Closing an energy window from both sides: 8 electrons in 6 orbitals of the molecule N=NO with its N2–O–H5 angle at 135°

The molecule H₂N₂O (SMILES N=NO, with its heavy atoms numbered from the left), with its N2–O–H5 angle set to 135°. Bond lengths in Å: N1–N2 1.19; N1–H4 1.03. We keep 8 electrons in 6 localized RHF/6-31G orbitals, and freeze the other 16. Filled in the mean field: 1 = σ(N1–H4), 2 = sp(N2), 3 = π(N1–N2), 4 = p(O). Empty: 5 = π*(N1–N2), 6 = σ*(N1–H4).

H = Σ h_pq E_pq + ½ Σ (pq|rs)(E_pq E_rs − δ_qr E_ps), where E_pq = a_p†a_q + b_p†b_q, and a and b annihilate up and down electrons. Our bounds are for this finite model, defined by these rounded integrals, with h_pq = h_qp, (pq|rs) = (qp|rs) = (rs|pq) and all others zero. Repulsion integrals under 3 were replaced by their mean field. All energies are in millihartree.
h11 = −3539, h22 = −3578, h33 = −3441, h44 = −2954, h55 = −3201, h66 = −2435, h12 = 101, h16 = −355, h26 = −58, h34 = −97, h35 = 160, h45 = 105
(11|11) = 760, (11|22) = 281, (11|33) = 448, (11|44) = 238, (11|55) = 452, (11|66) = 671, (22|22) = 812, (22|33) = 476, (22|44) = 317, (22|55) = 523, (22|66) = 271, (33|33) = 536, (33|44) = 283, (33|55) = 545, (33|66) = 409, (44|44) = 739, (44|55) = 317, (44|66) = 228, (55|55) = 577, (55|66) = 415, (66|66) = 654
(12|12) = 4, (13|13) = 26, (15|15) = 27, (16|16) = 170, (23|23) = 39, (25|25) = 55, (26|26) = 11, (34|34) = 7, (35|35) = 177, (36|36) = 12, (45|45) = 31, (56|56) = 16
(11|12) = −8, (11|16) = 57, (11|26) = −32, (11|34) = −23, (11|35) = 132, (11|45) = −40, (22|12) = −4, (22|16) = 46, (22|26) = 64, (22|34) = 29, (22|35) = −169, (22|45) = −35, (33|12) = −15, (33|16) = 99, (33|26) = 10, (33|35) = 3, (33|45) = −48, (44|16) = 10, (44|26) = 11, (44|34) = 6, (44|35) = −54, (44|45) = 95, (55|12) = −13, (55|16) = 106, (55|26) = 17, (55|35) = −17, (55|45) = −46, (66|16) = 8, (66|26) = −32, (66|34) = −20, (66|35) = 114, (66|45) = −34
(12|16) = −16, (12|35) = −5, (13|14) = −4, (13|15) = 25, (13|25) = −5, (13|36) = 14, (13|46) = −3, (13|56) = 17, (14|15) = −5, (14|36) = −3, (14|56) = −3, (15|25) = −5, (15|36) = 15, (15|46) = −3, (15|56) = 18, (16|26) = 6, (16|34) = −9, (16|35) = 51, (16|45) = −17, (23|24) = 7, (23|25) = −45, (23|56) = −5, (24|25) = −9, (25|36) = −5, (26|34) = 5, (26|35) = −28, (34|35) = −32, (35|45) = −8, (36|56) = 13, (46|56) = −3

We want a narrow window on the energy E of the lowest singlet. Is the lower bound or the trial state more at fault? The variational 2-RDM (two-electron reduced density matrix) lower bound, or bootstrap, is a semidefinite program. Its unknowns are the one- and two-body moments (expectation values), and it minimizes ⟨H⟩ under conditions that the true state meets. The moments that it finds, the minimizer, need not be those of any state. They can be taken real, and averaged over spin rotations and the changes of orbitals' signs that leave H unchanged. We start with the sum rules ⟨N⟩ = 8, ⟨E_pq N⟩ = 8⟨E_pq⟩ and ⟨S²⟩ = 0, and with ⟨O†O⟩ ≥ 0 for every O that removes two electrons (the P condition), adds two (Q) or moves one (G). At each step we try further conditions, going on to larger ones, up to a limit, if none gains much. We shortlist them by their results, and from that list keep the cheapest that gains at least nine tenths as much as the best. We then try some larger trial states, and take the smallest that would gain more than that condition did. As if full CI were out of reach, we allow at most 89 coefficients.

For orbital 1, say, α1 = a1†a1, β1 = b1†b1, α1′ = 1 − α1, n1 = E11, m1 = 2 − n1, S1 is its spin, and z1, s1 and d1 project on zero, single and double occupation. A configuration lists the number of electrons in each orbital. The upper bound comes from a cheap configuration-interaction (CI) trial state, here CI in the configurations 222200, 220220, 022202, 121211, 202220 and 211211, at −16215.656. Its main configurations, with their weights rounded down, are 222200 94.8%, 220220 3.9%, 022202 0.71%, 121211 0.21%, 202220 0.15%, 211211 0.06%. We start from the minimizer's likeliest configuration, and add others, now and later, in order of their gains in perturbation theory. Numbers are computed in floating point unless they are called proved. Proved bounds are rounded outwards. Unproved energies and gains can be off by 1 in their last digit, as we round them so that they add up. Working uses the printed numbers, an expectation value given without working uses the unrounded moments, and a 0 may be a small number rounded.

Step 1. P, Q and G give −16222.455, which leaves a gap of 6.799. We show a few of the moments, rounded, in units of 10⁻⁴. We mostly pick ones that differ a lot from the trial state's, or that a test below depends on.
moment | meaning | trial state | minimizer
n5 | electrons in π*(N1–N2) | 860 | 1001
z1 | σ(N1–H4) empty | 71 | 95
m1m3 | holes in σ(N1–H4) times holes in π(N1–N2) | 22 | 105
m1n6 | holes in σ(N1–H4) times electrons in σ*(N1–H4) | 306 | 397
n5n6 | electrons in π*(N1–N2) times electrons in σ*(N1–H4) | 29 | 178
S1·S5 | spin correlation of σ(N1–H4) and π*(N1–N2) | 5 | 11
E61² | a pair from σ(N1–H4) to σ*(N1–H4) | −1643 | −1862
Against the trial state, the minimizer changes the terms of H that move no electrons by +10.66. Among the others, it saves most on moving a pair from σ(N1–H4) to σ*(N1–H4) (−3.74), then a pair from π(N1–N2) to π*(N1–N2) (−3.49), then an electron from π(N1–N2) to p(O) (−2.12).
With K = n5 + n6 electrons excited, ⟨K(K − 1)⟩/⟨K⟩ would be 1 for double excitations alone. It is 1.00 in the trial state and 1.23 in the minimizer, whose excitations come in larger bunches.

Erdahl's T1 condition is ⟨O†O + OO†⟩ ≥ 0 for any sum O of products of three annihilators. The three-body terms cancel. T2 is like T1, but for products of a creator followed by two annihilators. The negative eigenvalues of the whole T1 matrix, over spin orbitals, add up to −286 in those units, with most weight on products of the orbitals 136 (18%), 156 (13%), 166 (10%) and 135 (10%). Those of T2 add up to −2255, led by 5†16 (6%), 3†16 (5%), 1†16 (4%) and 5†35 (4%).

To find the numbered tests, we scan thousands of simple inequalities at the minimizer, and pick a few that it breaks, favouring short ones with a large estimated gain.

(1) This tests the amplitude for moving two electrons from σ(N1–H4) and π*(N1–N2) to π(N1–N2) and σ*(N1–H4) with the T2 operators u = a3†a1a6, v = b5†a6b6 and w = b1†b3a6, writing (u,v) for ⟨u†v + vu†⟩.
(u,u) = ⟨α1α3′α6 + α1′α3α6′⟩ = ⟨½ m1 − ¼ m1m3 − ¼ m1n6 + ¼ m3n6 − ⅓ S1·S3 + ⅓ S1·S6 − ⅓ S3·S6⟩ = ½(204) − ¼(105) − ¼(397) + ¼(117) − ⅓(−12) + ⅓(−9) − ⅓(12) = 2.75
(v,v) = ⟨β5′α6β6 + β5α6′β6′⟩ = ⟨½ n5 + d6 − ½ n5n6⟩ = ½(1001) + 92 − ½(178) = 503.5
(w,w) = ⟨β1′β3α6 + β1β3′α6′⟩ = ⟨½ m3 − ¼ m1m3 + ¼ m1n6 − ¼ m3n6 − ⅓ S1·S3 + ⅓ S1·S6 − ⅓ S3·S6⟩ = ½(933) − ¼(105) + ¼(397) − ¼(117) − ⅓(−12) + ⅓(−9) − ⅓(12) ≈ 507
(u,v) = ⟨−a3†b6†b5a1⟩ = ⟨−⅓ E31E65 − ⅙ E61E35⟩ = −⅓(−368) − ⅙(247) = 81.5
(u,w) = ⟨a3†b3†b1a1⟩ = ⟨½ E31²⟩ = ½(86) = 43
(v,w) = ⟨−b1†b6†b5b3⟩ = ⟨−⅙ E13E65 + ⅙ E63E15⟩ = −⅙(−14) + ⅙(−13) ≈ 0.2
For O = 14u − 2v − w, (O,O) = 196(2.75) + 4(503.5) + 507 − 56(81.5) − 28(43) + 4(0.2) ≈ −2707, which is impossible. The trial state gives 1085.

(2) W = S1·S3 − S1·S5 vanishes unless σ(N1–H4) has an unpaired electron. If only orbital 3 has one too, W ≥ −¾, and if only 5 has, W ≥ −¼. If both have, W is 0 in the quartet and ±½√3 in the doublets. So, rounding down, W ≥ −⅞ s1.
⟨⅞ s1 + S1·S3 − S1·S5⟩ = ⅞(15) + (−12) − 11 ≈ −9.9, which is impossible. The trial state gives 0.3.

T2′ extends T2 by letting each of its two squares add its own single annihilators, on any of the same orbitals, to O. Braces limit O to some orbitals. Three sets in braces give the orbitals for each of O's three factors. Doublet or quartet limits O to that spin. We can ask that a few orbitals have a positive reduced density matrix, with only the electron numbers and spins that the other orbitals can complete. Its higher moments are new unknowns, shared with any other condition on those orbitals.
A condition's cost is its number of Lagrange multipliers: one for an equation or inequality, and r(r + 1)/2 for each spin block with r rows, which makes 2034 for P, Q and G. Its least eigenvalue is that of its matrix at the current minimizer, in the moments' units, with a row for each distinct product of operators. Its gain is the rise in the bound when we add it and solve again. A density matrix has a row for each allowed state. Higher moments are chosen to make the least eigenvalue as large as possible, even where kept conditions share them.
To search for good orbitals for a type of condition, we estimate the gains of many choices, solve with up to three of the most promising, and list the best. Other candidates may just take the orbitals of a numbered test. In all we solve with 14 conditions, and list 8.
condition | cost | least eigenvalue | gain
(1) with any coefficients | 6 | −13 | 1.007
quartet T2 on {1,2,6} | 45 | −8.2 | 0.219
density matrix of {1,3,5} | 91 | −1.1 | 0.159
density matrix of {1,5,6} | 91 | −2.1 | 0.887
(2) for every choice of orbitals | 120 | – | 0.090
T2 on {1,3,5}†{6}{1,3,6} | 141 | −20 | 1.106
T2′ on {1,3}†{1}{5,6} | 146 | −13 | 0.692
T2 on {1,3}†{1,3}{5,6} | 172 | −25 | 1.043
We keep (1) with any coefficients, and the gap falls to 5.792.

We can also lower the upper bound. The trial state has 8 coefficients, one for each spin-adapted configuration, and we try some with more.
trial state | coefficients | fall in energy
the same CI with 221120, 020222, 122111, 222020, 022220, 222110, 112202 and 212201 added | 17 | 3.893
CISD (up to two electrons moved from 222200) | 45 | 3.015
multireference CISD (up to two electrons moved from 222200 or 220220) | 66 | 4.117
CISDT (up to three electrons moved from 222200) | 85 | 3.115
We move to the same CI with 221120, 020222, 122111, 222020, 022220, 222110, 112202 and 212201 added, at −16219.549, and the gap falls to 1.899.

Step 2.
moment | meaning | trial state | minimizer
m1 | holes in σ(N1–H4) | 185 | 188
m1n6 | holes in σ(N1–H4) times electrons in σ*(N1–H4) | 338 | 356
m2n6 | holes in sp(N2) times electrons in σ*(N1–H4) | 10 | 89
n5n6 | electrons in π*(N1–N2) times electrons in σ*(N1–H4) | 50 | 180
E62E53 | electrons from sp(N2) to σ*(N1–H4) and from π(N1–N2) to π*(N1–N2) | 527 | 800
⟨K(K − 1)⟩/⟨K⟩ is 1.22, against 1.03 in the trial state.

The negative eigenvalues of T1 add up to −230, led by 136 (15%), 266 (10%), 355 (9%) and 135 (9%). Those of T2 add up to −1803, led by 1†26 (6%), 5†16 (5%), 6†35 (4%) and 5†35 (4%).

(3) This tests the amplitude for moving two electrons from σ(N1–H4) and π*(N1–N2) to π(N1–N2) and σ*(N1–H4) with the T2 operators u = a5†a1a6, v = b1†a1b3 and w = b3†a1b1.
(u,u) = ⟨α1α5′α6 + α1′α5α6′⟩ = ⟨½ n6 + ¼ m1n5 − ¼ m1n6 − ¼ n5n6 − ⅓ S1·S5 + ⅓ S1·S6 − ⅓ S5·S6⟩ = ½(215) + ¼(138) − ¼(356) − ¼(180) − ⅓(7) + ⅓(−11) − ⅓(−16) ≈ 7.3
(v,v) = ⟨α1β1′β3 + α1′β1β3′⟩ = ⟨½ m1 − z1 − ⅔ S1·S3⟩ = ½(188) − 82 − ⅔(−13) ≈ 20.7
(w,w) = ⟨α1β1β3′ + α1′β1′β3⟩ = ⟨½ m3 + z1 − ½ m1m3⟩ = ½(927) + 82 − ½(70) = 510.5
(u,v) = ⟨a6†b1†b3a5⟩ = ⟨⅓ E13E65 + ⅙ E63E15⟩ = ⅓(−21) + ⅙(−14) ≈ −9.3
(u,w) = ⟨a6†b3†b1a5⟩ = ⟨⅓ E31E65 + ⅙ E61E35⟩ = ⅓(−318) + ⅙(240) = −66
(v,w) = 0
For O = 8u + 3v + w, (O,O) = 64(7.3) + 9(20.7) + 510.5 + 48(−9.3) + 16(−66) + 6(0) ≈ −338, which is impossible. The trial state gives 462. Mixing in 338/800 ≈ 42% of the trial state would repair it, so alone it can close at most that much of the gap.

(4) X = n6 − m1, the electrons in σ(N1–H4) and σ*(N1–H4) less 2, takes integer values, so X² ≥ X.
⟨X⟩ = ⟨n6 − m1⟩ = 215 − 188 = 27
⟨X²⟩ = ⟨m1 + n6 + 2 z1 + 2 d6 − 2 m1n6⟩ = 188 + 215 + 2(82) + 2(83) − 2(356) = 21
⟨½X(X − 1)⟩ = ½(21) − ½(27) = −3, which is impossible. The trial state gives 4.2. So alone it can close at most 3/7.2 ≈ 42% of the gap.

We solve with 16 conditions, and list 9.
condition | cost | least eigenvalue | gain
(4) alone | 1 | – | 0.006
(3) alone | 1 | – | 0.045
(3) with any coefficients | 6 | −4.9 | 0.052
(4) for every choice of orbitals | 15 | – | 0.006
T2 on {1,3,5}†{6}{1,3,6} | 141 | −5.2 | 0.099
quartet T2 on {1,3,5,6} | 300 | −11 | 0.317
T2′ on {1,3,5}†{1,3}{1,6} | 480 | −11 | 0.148
T2 on {1,3,4,5}†{1}{1,2,3,6} | 484 | −9.0 | 0.182
density matrix of {1,3,5,6} | 507 | −1.7 | 1.039
We keep the density matrix of {1,3,5,6}, and the gap falls to 0.860.

trial state | coefficients | fall in energy
the same CI with 221210 and 021122 added | 19 | 0.133
multireference CISD (up to two electrons moved from 222200 or 220220) | 66 | 0.224
CI with at most two singly occupied orbitals | 75 | −4.558
multireference CISD (up to two electrons moved from 222200, 220220 or 022202) | 84 | 0.352
The condition gained more, so the trial state stays.

Step 3.
moment | meaning | trial state | minimizer
n5 | electrons in π*(N1–N2) | 967 | 983
n6 | electrons in σ*(N1–H4) | 192 | 203
m2n6 | holes in sp(N2) times electrons in σ*(N1–H4) | 10 | 22
E61E53 | electrons from σ(N1–H4) to σ*(N1–H4) and from π(N1–N2) to π*(N1–N2) | −713 | −763
E62E53 | electrons from sp(N2) to σ*(N1–H4) and from π(N1–N2) to π*(N1–N2) | 527 | 597
Against the trial state, the minimizer changes the terms of H that move no electrons by +1.83. Among the others, it saves most on moving two electrons from σ(N1–H4) and π(N1–N2) to π*(N1–N2) and σ*(N1–H4) (−0.44), then two electrons from sp(N2) and π(N1–N2) to π*(N1–N2) and σ*(N1–H4) (−0.39), then a pair from σ(N1–H4) to σ*(N1–H4) (−0.34).

The negative eigenvalues of T1 add up to −27, led by 156 (25%), 356 (23%), 166 (14%) and 266 (7%). Those of T2 add up to −258, led by 5†35 (8%), 3†35 (6%), 5†56 (5%) and 2†35 (4%).

We solve with 18 conditions, and list 9. From a long list like this one we also drop some at random, but never the best of all.
condition | cost | least eigenvalue | gain
T2 on {1,2,5}†{2}{3,6} | 99 | −0.32 | 0.002
quartet T2 on {1,3,5,6} | 300 | 0.57 | 0.000
density matrix of {1,2,5,6} | 507 | −0.16 | 0.183
T2′ on {1,3,4}†{5,6}{3,5,6} | 640 | −0.64 | 0.019
density matrices of {1,2,3,5} and {1,2,5,6} | 1014 | −0.17 | 0.232
T2′ on {1,2,5,6}†{5,6}{2,3,5,6} | 1921 | −0.85 | 0.013
doublet T1 | 2485 | −5.4 | 0.174
all of T1 | 2695 | −5.4 | 0.174
quartet T2 | 4095 | −4.7 | 0.270
The last addition has cut the gain of quartet T2 on {1,3,5,6} from 0.317 to 0.000. We keep quartet T2, and the gap falls to 0.590.

trial state | coefficients | fall in energy
the same CI with 221210 and 021122 added | 19 | 0.133
the same CI with 221210, 021122, 002222 and 202202 added | 21 | 0.212
multireference CISD (up to two electrons moved from 222200 or 220220) | 66 | 0.224
multireference CISD (up to two electrons moved from 222200, 220220 or 022202) | 84 | 0.352
We move to multireference CISD (up to two electrons moved from 222200, 220220 or 022202), at −16219.901, and the gap falls to 0.238.

We stop here, as the gap is under 0.3.

These three additions cost 4608. Leaving out each addition in turn would lose 0.000, 0.069 and 0.270. So (1) with any coefficients could now be dropped. For comparison, with the last trial state, P, Q and G would leave 0.530 with all of T1 at a cost of 2695, or 0.080 with all of T2′ at a cost of 30201.

For the conditions that we kept, the Lagrange multipliers write H as a constant plus terms with nonnegative expectation values (a sum-of-squares certificate, too long to print). Rounding them and the trial state, checking in exact arithmetic and rounding the result outwards proves −16220.140 ≤ E ≤ −16219.900.
Evaluating the certificate in the trial state shows where the remaining gap is, rounded so as to add up: 0.007 in P, 0.046 in Q, 0.104 in G, 0.031 in the density matrix of {1,3,5,6} and 0.050 in quartet T2. The other condition has under 0.001. Full CI, which is affordable here, gives −16219.954, so 0.053 of the gap is the trial state's own error.